Handy–Bessis bounds for a superconducting island with Josephson energy −12 cos φ + 3 cos 2φ + 0.6 cos 3φ

A superconducting island has H = 4n² + V in units of its charging energy e²/2C, with V = −12 cos φ + 3 cos 2φ + 0.6 cos 3φ. The phase φ has period 2π, and n = −i d/dφ counts Cooper pairs, with no cut-off. V has local minima of −8.97 at φ ≈ ±0.672; a local maximum of −8.40 at φ = 0; a local maximum of 14.4 at φ = π. Bound the lowest level, E₀.

Bounds, including derived ones, are rounded outwards (lower ones down, upper ones up). Widths come from the printed numbers.

The lowest state has no node, so cₜ = ∫ψ cos tφ dφ are the moments of a positive measure. For a test function h, (H − E)h = R with
  R = −4h″ + (−12 cos φ + 3 cos 2φ + 0.6 cos 3φ − E)h.
At E = E₀, ∫Rψ dφ = 0. Taking h = cos tφ gives
  0.3cₜ₊₃ + 1.5cₜ₊₂ − 6cₜ₊₁ + [4t² − E]cₜ − 6cₜ₋₁ + 1.5cₜ₋₂ + 0.3cₜ₋₃ = 0
With c₀ = 1, in terms of E, c₁ and c₂,
  c₃ = (5E + 60c₁ − 15c₂)/3
  c₄ = (60 − 25E − 355c₁ + 10Ec₁ + 132c₂)/3
  c₅ = (−315 + 225E + 3032c₁ − 50Ec₁ − 1120c₂ + 10Ec₂)/3
  c₆ = (8316 − 6675E + 50E² − 88425c₁ + 1950Ec₁ + 30300c₂ − 300Ec₂)/9
  c₇ = (−98880 + 63775E − 500E² + 854836c₁ − 22700Ec₁ + 100E²c₁ − 304125c₂ + 3420Ec₂)/9

Their Toeplitz matrix must be positive. Where that fails, some h has R > 0, which the integral above forbids at E₀. At E = −8,
  h = 2 + cos φ
  h″ = −cos φ
  R = 10 − 10.5 cos φ + 0.3 cos 2φ + 2.7 cos 3φ + 0.3 cos 4φ
R is positive, with minimum 0.35 at φ ≈ ±0.747. As h > 0 too, the local energy E + R/h exceeds E, and E₀ > −8 (Barta).
At E = −6.335,
  h = 18400 + 19800 cos φ + 2440 cos 2φ − 640 cos 3φ − 200 cos 4φ − cos 5φ
  h″ = −19800 cos φ − 9760 cos 2φ + 5760 cos 3φ + 3200 cos 4φ + 25 cos 5φ
  R = 1232 − 1395 cos φ + 377.1 cos 2φ + 204.1 cos 3φ − 621 cos 4φ + 865.665 cos 5φ − 486 cos 6φ − 61.5 cos 7φ − 0.3 cos 8φ
R is positive, with minimum 60 at φ ≈ ±0.820. Also h > 0, so E₀ > −6.335.
At E = −5.8,
  h = −25 − 30 cos φ − 4 cos 2φ + cos 3φ
  h″ = 30 cos φ + 16 cos 2φ − 9 cos 3φ
  R = 29.3 − 14.7 cos φ + 2.8 cos 2φ + 5.8 cos 3φ − 21 cos 4φ + 0.3 cos 5φ + 0.3 cos 6φ
R is positive, with minimum 2.8 at φ = 0. Here h < 0, so the local energy E + R/h is below E, and E₀ < −5.8.
At E = −6.3,
  h = −18100 − 19800 cos φ − 2440 cos 2φ + 630 cos 3φ + 200 cos 4φ + cos 5φ
  h″ = 19800 cos φ + 9760 cos 2φ − 5670 cos 3φ − 3200 cos 4φ − 25 cos 5φ
  R = 1299 − 1527 cos φ + 668.3 cos 2φ − 469.5 cos 3φ + 674 cos 4φ − 880.7 cos 5φ + 483 cos 6φ + 61.5 cos 7φ + 0.3 cos 8φ
R is positive, with minimum 82 at φ ≈ ±1.29. Here h < 0, so the local energy E + R/h is below E, and E₀ < −6.3.
The table has the best bounds found as more moments are used, each with an exactly checked h. Diagonalization guides the search for E. The interval's width is relative to the first excitation energy, E₁ − E₀ ≈ 6.31.

moments up to | largest parity block | E₀ | width | seconds
harmonic 4 | 3 | [−7.5, −2.9] | 0.73 | 0.03
harmonic 6 | 4 | [−6.61, −5.94] | 0.11 | 0.04
harmonic 8 | 5 | [−6.331, −6.306] | 0.0040 | 0.05
harmonic 10 | 6 | [−6.317984, −6.317896] | 1.4×10⁻⁵ | 0.05
harmonic 12 | 7 | [−6.3179432, −6.3179366] | 1.0×10⁻⁶ | 0.04
harmonic 14 | 8 | [−6.31793992, −6.31793982] | 1.6×10⁻⁸ | 0.06

Let E* be the lowest level for V = −6 cos φ + 3 cos 2φ + 0.6 cos 3φ. With test functions h,
  R = −4h″ + (−6 cos φ + 3 cos 2φ + 0.6 cos 3φ − E)h
  0.3cₜ₊₃ + 1.5cₜ₊₂ − 3cₜ₊₁ + [4t² − E]cₜ − 3cₜ₋₁ + 1.5cₜ₋₂ + 0.3cₜ₋₃ = 0
  c₃ = (5E + 30c₁ − 15c₂)/3
  c₄ = (30 − 25E − 205c₁ + 10Ec₁ + 102c₂)/3
  c₅ = (−165 + 175E + 1352c₁ − 50Ec₁ − 820c₂ + 10Ec₂)/3
At E = −2.54,
  h = 19 + 13 cos φ − cos 2φ − cos 3φ
  h″ = −13 cos φ + 4 cos 2φ + 9 cos 3φ
  R = 7.46 − 8.28 cos φ + 6.36 cos 2φ − 4.64 cos 3φ + 5.4 cos 4φ − 1.8 cos 5φ − 0.3 cos 6φ
R is positive, with minimum 0.41 at φ ≈ ±0.912. Also h > 0, so E* > −2.54.
At E = −2.1,
  h = −18 − 15 cos φ + cos 2φ + cos 3φ
  h″ = 15 cos φ − 4 cos 2φ − 9 cos 3φ
  R = 9 − 7.2 cos φ + 1.6 cos 2φ + 1.8 cos 3φ − 6 cos 4φ + 1.8 cos 5φ + 0.3 cos 6φ
R is positive, with minimum 1.0 at φ ≈ ±1.54. Here h < 0, so the local energy E + R/h is below E, and E* < −2.1.
Moments up to harmonic 14 put E* in [−2.36217715, −2.36217707], and E* − E₀ in [3.95576267, 3.95576285].